Low levels of the attractive Hellmann potential in two dimensions, bounded by tangent power laws

In the continuum in two dimensions, H = −½∇² + V(r) in atomic units, with V(r) = −(1 + 4e^(−5r))/r. A level (n,ℓ) has n radial nodes and angular momentum ℓ. Bound (0,0), (0,1), (1,0), (0,2), (1,1), (2,0) and (3,0), with errors relative to each level's binding energy.

Bounds are rounded outwards (lower ones down, upper ones up). Errors and gaps come from the printed numbers.

Here V′ = 1/r² + 4(1 + 5r)e^(−5r)/r² is positive, and V″ = −2/r³ − 4(2 + 10r + 25r²)e^(−5r)/r³. If V is a convex function of h(r), each tangent c + a h lies below V and bounds every level from below, by min–max. Concavity gives upper bounds. Any contact radius t is valid. The tables round the best t, and give the tangent's a and c, the level in the potential a h, and the bound that results. Errors are measured from the middle of the node count's intervals, in the last table.

For h = −1/r, rV″ + 2V′ = −100e^(−5r) is negative, so V is concave in h. Then a = 1 + (4 + 20t)e^(−5t) and c = 20e^(−5t). The Coulomb levels give E ≤ c − 0.5a²/N², with N = n + ℓ + 0.5. This is best where t³V′ = t + 4t(1 + 5t)e^(−5t) equals N².
level | N | t | a | c | level of a h | upper | error
(0,0) | 0.5 | 0.051 | 4.8901 | 15.50 | −47.83 | −32.3 | 5.2%
(0,1) | 1.5 | 2.2 | 1.0008 | 0.0003 | −0.2226 | −0.222 | 12%
(1,0) | 1.5 | 2.2 | 1.0008 | 0.0003 | −0.2226 | −0.222 | 54%
(0,2) | 2.5 | 6.3 | 1.00000 | 4×10⁻¹³ | −0.0800000 | −0.079999 | 0.043%
(1,1) | 2.5 | 6.3 | 1.000 | 4×10⁻¹³ | −0.08000 | −0.0799 | 7.6%
(2,0) | 2.5 | 6.3 | 1.000 | 4×10⁻¹³ | −0.0800 | −0.079 | 36%
(3,0) | 3.5 | 12.2 | 1.000 | 6×10⁻²⁶ | −0.04082 | −0.0408 | 26%

From below, V ≥ −5/r gives E ≥ −12.5/N²: −50.0 for (0,0), −5.56 for (0,1), −5.56 for (1,0), −2.00 for (0,2), −2.00 for (1,1), −2.00 for (2,0) and −1.021 for (3,0).

A validated node count gives the true levels. They are shown with the gap between the best bounds above, the uncertified mean radius, and the local power 1 + rV″/V′ there:
level | E between | envelope gap | ⟨r⟩ | power
(0,0) | −34.08 and −34.07 | 52% | 0.105 | −1.14
(0,1) | −0.2522 and −0.2521 | 2120% | 2.57 | −1.00
(1,0) | −0.4861 and −0.4860 | 1100% | 1.67 | −1.07
(0,2) | −0.0800336 and −0.0800335 | 2400% | 7.49 | −1.00
(1,1) | −0.08651 and −0.08650 | 2220% | 8.28 | −1.00
(2,0) | −0.1231 and −0.1230 | 1560% | 6.22 | −1.00
(3,0) | −0.05499 and −0.05498 | 1780% | 13.8 | −1.00

Of the six steps between these levels in order of energy, the envelopes prove (0,0) < (1,0).